Binary alloy on the A15 lattice, with V₁, V₂, V₃, V₄ and ε_A

The infinite A15 lattice has sites (0,0,0), (2,2,2) of type A and (0,2,−1), (2,−1,0), (2,1,0), (0,2,1), (−1,0,2), (1,0,2) of type B, repeated with periods (4,0,0), (0,4,0) and (0,0,4), with metric R² = x² + y² + z². Each site has an occupation n = 0 or 1, and H = Σ V nᵢnⱼ, counting each pair once, with couplings labelled by symmetry class. A solute atom also costs ε_A on type A. A solute atom has n = 1, and a host atom n = 0.

class | R² | example | pairs per site
1 | 4 | (2,−1,0) to (2,1,0), B–B | 3/4
2 | 5 | (0,0,0) to (2,1,0), A–B | 3
3 | 6 | (2,1,0) to (0,2,1), B–B | 3
4 | 12 | (0,0,0) to (2,2,2), A–A | 1

Bound the least energy per site E₀ at each concentration θ from 0 to 1, for (V₁, V₂, V₃, V₄, ε_A) = (6, 2, 3, −2, 5) and (10, 1, 1, 3, 3).

With spatial averages θ = ⟨n⟩ and P = ⟨nᵢnⱼ⟩, the energy per site is E = (3/4)V₁P₁ + 3V₂P₂ + 3V₃P₃ + V₄P₄ + (1/4)ε_A θ_A. An inequality that holds in every state of a small cluster can be averaged over all the cluster's symmetry images. That makes it a linear constraint on these moments in any configuration, periodic or not. Below, a, b, c, … are the values on a cluster's sites, in order, and brackets give the classes of their pairs. Coexisting domains of two structures attain the chord between their points (θ, E). Kanamori's method proves a chord to be E₀ by writing E minus the chord as a sum of nonnegative terms. Overall θ = (θ_A + 3θ_B)/4.

For (6, 2, 3, −2, 5), E = (5/4)θ_A + (9/2)P₁ + 6P₂ + 9P₃ − 2P₄. A search of periodic cells suggests these structures, with moments (θ_A, θ_B, P₁, P₂, P₃, P₄):
I: the pure host; (0, 0, 0, 0, 0, 0); θ = 0, E = 0
II: solute atoms on type A and host atoms on type B; (1, 0, 0, 0, 0, 1); θ = 1/4, E = −3/4
III: solute atoms only at (1,0,−2), (2,2,−2), (−2,−1,0), (0,0,0), (4,0,0), (0,4,0), (2,5,0), (0,2,1), (2,−2,2), (3,0,2), (−2,2,2), (2,2,2), (0,−2,3), (0,0,4), with periods (4,4,4), (4,−4,4), (−4,4,4) (32-site cell, space group I-43d); (1, 1/4, 0, 1/4, 0, 1); θ = 7/16, E = 3/4
IV: host atoms only where x − y + z ≡ 1 mod 4 (8-site cell, space group R32); (1, 1/2, 0, 1/2, 1/4, 1); θ = 5/8, E = 9/2
V: host atoms only at (1,0,−2), (−2,−1,0), (2,5,0), (0,2,1), (3,0,2), (0,−2,3), with periods (4,4,4), (4,−4,4), (−4,4,4) (32-site cell, space group I-43d); (1, 3/4, 1/2, 3/4, 1/2, 1); θ = 13/16, E = 21/2
VI: the pure solute; (1, 1, 1, 1, 1, 1); θ = 1, E = 75/4

On the pair a (0,0,0), b (2,2,2) [types AA; in class 4], L₁ = ⟨a(1−b)⟩ = θ_A − P₄ ≥ 0.
Chord I–II is exact, as E + 3θ = 2L₁ + (9/4)θ_B + (9/2)P₁ + 6P₂ + 9P₃ ≥ 0.
On the tetrahedron a (2,−1,0), b (0,0,0), c (2,1,0), d (1,0,2) [types BABB; ac in class 1; ab, bc, bd in 2; ad, cd in 3], the integer N = a+b+c+d has ⟨N⟩ = θ_A + 3θ_B and ⟨N²⟩ = θ_A + 3θ_B + 2P₁ + 6P₂ + 4P₃, so (N−1)(N−2) ≥ 0 gives L₂ = 1 − θ_A − 3θ_B + P₁ + 3P₂ + 2P₃ ≥ 0.
Chord II–III is exact, as E − (8θ − 11/4) = (5/4)L₁ + 2L₂ + (5/2)P₁ + 5P₃ + (3/4)(1 − P₄) ≥ 0.
On (0,0,0), (2,1,0) [types AB; in class 2], L₃ = ⟨b(1−a)⟩ = θ_B − P₂ ≥ 0.
On a (2,−1,0), b (0,0,0), c (2,1,0), d (1,0,2), e (3,0,2) [types BABBB], add these lines, whose means follow the arrows:
  −2b → −2θ_A
  −e − 2(a + c + d) → −7θ_B
  ac + de → 2P₁
  ab + bc + bd → 3P₂
  ad + ae + cd + ce → 4P₃
Over 2⁵ states the least sum is −3, so L₄ = 3 − 2θ_A − 7θ_B + 2P₁ + 3P₂ + 4P₃ ≥ 0.
Chord III–IV is exact, as E − (20θ − 8) = (3/4)L₁ + (3/4)L₃ + (9/4)L₄ + (5/4)(1 − P₄) ≥ 0.
On the sites of L₃, L₅ = ⟨(1−a)(1−b)⟩ = 1 − θ_A − θ_B + P₂ ≥ 0.
On the tetrahedron a (2,−1,0), b (2,1,0), c (1,0,2), d (3,0,2) [types BBBB; ab, cd in 1; ac, ad, bc, bd in 3], N = a+b+c+d has ⟨N⟩ = 4θ_B and ⟨N²⟩ = 4θ_B + 4P₁ + 8P₃, so (N−2)(N−3) ≥ 0 gives L₆ = 3 − 8θ_B + 2P₁ + 4P₃ ≥ 0.
Chord IV–V is exact, as E − (32θ − 31/2) = 6L₅ + (9/4)L₆ + (3/4)(1 − θ_A) + 2(1 − P₄) ≥ 0.
On (2,1,0), (0,2,1) [types BB; in class 3], L₇ = ⟨(1−a)(1−b)⟩ = 1 − 2θ_B + P₃ ≥ 0.
On (2,−1,0), (2,1,0) [types BB; in class 1], L₈ = ⟨(1−a)(1−b)⟩ = 1 − 2θ_B + P₁ ≥ 0.
Chord V–VI is exact, as E − (44θ − 101/4) = 6L₅ + 9L₇ + (9/2)L₈ + (15/4)(1 − θ_A) + 2(1 − P₄) ≥ 0.

The formation energies E − (75/4)θ are −87/16 (II), −477/64 (III), −231/32 (IV) and −303/64 (V). A linear program at fixed θ also bounds E₀, starting from the range that the one-site moments leave each term alone (Fréchet's inequalities). The table gives its bound at the θ of II, III, IV and V as larger clusters are admitted, and the worst gap there, relative to the 1611/512 by which III beats a random arrangement with the same θ, which has E = 1995/512.

θ | 1/4 | 7/16 | 5/8 | 13/16 | gap
each term alone (Fréchet) | −3/4 | −15/32 | 9/4 | 21/2 | 72%
plus L on ≤ 4 sites | −3/4 | 3/4 | 9/2 | 21/2 | 0
plus L on ≤ 5 sites | −3/4 | 3/4 | 9/2 | 21/2 | 0

For (10, 1, 1, 3, 3), E = (3/4)θ_A + (15/2)P₁ + 3P₂ + 3P₃ + 3P₄. The candidates are:
I: θ = 0, E = 0
VII: solute atoms only at (1,0,−2), (−2,−1,0), (2,5,0), (0,2,1), (3,0,2), (0,−2,3), with periods (4,4,4), (4,−4,4), (−4,4,4) (32-site cell, space group I-43d); (0, 1/4, 0, 0, 0, 0); θ = 3/16, E = 0
VIII: solute atoms only at (0,2,−3), (3,0,−2), (2,−3,0), (0,0,0), (6,1,0), (−2,3,0), (2,3,0), (−4,2,1), (−3,0,2), (3,0,2), (0,−2,3), (0,2,3), (1,0,6), with periods (−4,4,4), (8,4,0), (4,0,8) (56-site cell, space group R-3); (1/14, 2/7, 0, 0, 1/28, 0); θ = 13/56, E = 9/56
IX: solute atoms only at (0,2,−3), (4,2,−3), (3,0,−2), (−1,4,−2), (3,4,−2), (4,−2,−1), (0,6,−1), (2,−3,0), (6,−1,0), (0,0,0), (−2,3,0), (2,3,0), (6,3,0), (2,7,0), (4,2,1), (−3,0,2), (3,0,2), (7,0,2), (−6,2,2), (−3,4,2), (1,4,2), (0,−2,3), (4,−2,3), (0,2,3), (0,6,3), (2,−3,4), (−2,−1,4), (2,1,4), (−2,3,4), (−1,0,6), (3,0,6), (0,2,7), with periods (4,4,4), (8,0,−8), (0,8,−8) (96-site cell, space group P321); (1/12, 5/12, 0, 0, 1/6, 0); θ = 1/3, E = 9/16
X: solute atoms only where x − y + z ≡ 3 mod 4 (8-site cell, space group R32); (0, 1/2, 0, 0, 1/4, 0); θ = 3/8, E = 3/4
XI: solute atoms only where x − y − z ≡ 0, 1 mod 4 (8-site cell, space group R3); (1/2, 1/2, 0, 1/4, 1/4, 0); θ = 1/2, E = 15/8
XII: host atoms only at (−1,0,−2), (2,2,−2), (2,−1,0), (0,2,1), (2,−2,2), (5,0,2), (−2,2,2), (2,2,2), (0,−2,3), (2,1,4), with periods (4,4,4), (4,−4,4), (−4,4,4) (32-site cell, space group I2₁3); (1/2, 3/4, 1/2, 3/8, 1/2, 0); θ = 11/16, E = 27/4
XIII: host atoms only where 2x + y ≡ 0 mod 4 (8-site cell, space group Pm-3); (1/2, 1, 1, 1/2, 1, 0); θ = 7/8, E = 99/8
VI: θ = 1, E = 69/4

Chord I–VII is exact, as E = (3/4)θ_A + (15/2)P₁ + 3P₂ + 3P₃ + 3P₄ ≥ 0.
On the sites of L₆, N = a+b+c+d has ⟨N⟩ = 4θ_B and ⟨N²⟩ = 4θ_B + 4P₁ + 8P₃, so (N−1)(N−2) ≥ 0 gives L₉ = 1 − 4θ_B + 2P₁ + 4P₃ ≥ 0.
On a (0,0,0), b (2,1,0), c (0,2,1), d (1,0,2), e (2,2,2) [types ABBBA; ab, ac, ad, be, ce, de in 2; bc, bd, cd in 3; ae in 4], N = a+b+c+d+e has ⟨N⟩ = 2θ_A + 3θ_B and ⟨N²⟩ = 2θ_A + 3θ_B + 12P₂ + 6P₃ + 2P₄, so (N−1)(N−2) ≥ 0 gives L₁₀ = 1 − 2θ_A − 3θ_B + 6P₂ + 3P₃ + P₄ ≥ 0.
On a (−1,0,−2), b (1,0,−2), c (0,2,−1), d (−2,−1,0), e (2,−1,0), f (0,0,0), g (−2,1,0), k (2,1,0), l (0,2,1), m (−1,0,2), o (1,0,2) [types BBBBBABBBBB], add:
  −2f → −2θ_A
  d + e − (a + b + g + k + m + o) − 2(c + l) → −8θ_B
  2cl + dg + ek → 4P₁
  2(cf + fl) + af + bf + fg + fk + fm + fo → 10P₂
  ac + ad + ag + bc + be + bk + cg + ck + dm + eo + gl + gm + kl + ko + lm + lo → 16P₃
  al + bl + cm + co − (ae + bd + do + em) → 0, in a further class 6, with R² = 14
  am + bo − 2de → 0, in a further class 7, with R² = 16
Over 2¹¹ states the least sum is −2, so L₁₁ = 1 − θ_A − 4θ_B + 2P₁ + 5P₂ + 8P₃ ≥ 0.
Chord VII–VIII is not proved: E − ((18/5)θ − 219/320) = (183/320)L₉ + (3/80)L₁₀ + (3/40)L₁₁ + (993/160)P₁ + (12/5)P₂ + (237/80)P₄ ≥ 0 falls 3/320 short.
Chord VIII–IX is not proved: E − ((135/34)θ − 3369/4352) = (2829/4352)L₉ + (129/1088)L₁₀ + (3/544)L₁₁ + (13467/2176)P₁ + (615/272)P₂ + (3135/1088)P₄ ≥ 0 falls 57/4352 short, at moments (1/8, 9/32, 0, 0, 1/32, 0) for which no structure was found.
Chord IX–X is exact, as E − ((9/2)θ − 15/16) = (3/8)L₂ + (9/16)L₉ + 6P₁ + (15/8)P₂ + 3P₄ ≥ 0.
On (2,−1,0), (0,0,0), (2,1,0) [types BAB; ac in 1; ab, bc in 2], (a+b+c−1)(a+b+c−2) ≥ 0 gives L₁₂ = 1 − θ_A − 2θ_B + P₁ + 2P₂ ≥ 0.
Chord X–XI is exact, as E − (9θ − 21/8) = (3/16)L₆ + (9/16)L₉ + (3/2)L₁₂ + (9/2)P₁ + 3P₄ ≥ 0.
On the sites of L₁, L₁₃ = ⟨(1−a)(1−b)⟩ = 1 − 2θ_A + P₄ ≥ 0.
On (0,0,0), (2,1,0), (2,2,2) [types ABA; ab, bc in 2; ac in 4], (a+b+c−1)(a+b+c−2) ≥ 0 gives L₁₄ = 1 − 2θ_A − θ_B + 2P₂ + P₄ ≥ 0.
Chord XI–XII is exact, as E − (26θ − 89/8) = (3/4)L₆ + 6L₈ + (11/8)L₁₃ + (3/2)L₁₄ + (1/8)P₄ ≥ 0.
On the tetrahedron a (0,0,0), b (2,1,0), c (0,2,1), d (2,2,2) [types ABBA; ab, ac, bd, cd in 2; bc in 3; ad in 4], N = a+b+c+d has ⟨N⟩ = 2θ_A + 2θ_B and ⟨N²⟩ = 2θ_A + 2θ_B + 8P₂ + 2P₃ + 2P₄, so (N−2)(N−3) ≥ 0 gives L₁₅ = 3 − 4θ_A − 4θ_B + 4P₂ + P₃ + P₄ ≥ 0.
Chord XII–XIII is exact, as E − (30θ − 111/8) = (21/8)L₇ + (15/2)L₈ + (15/8)L₁₃ + (3/4)L₁₄ + (3/8)L₁₅ ≥ 0.
Chord XIII–VI is exact, as E − (39θ − 87/4) = 3L₅ + 3L₇ + (15/2)L₈ + 3L₁₃ + (21/4)(1 − θ_B) ≥ 0.
The formation energies E − (69/4)θ are −207/64 (VII), −123/32 (VIII), −83/16 (IX), −183/32 (X), −27/4 (XI), −327/64 (XII) and −87/32 (XIII).

The searches whose results were kept took 2 s.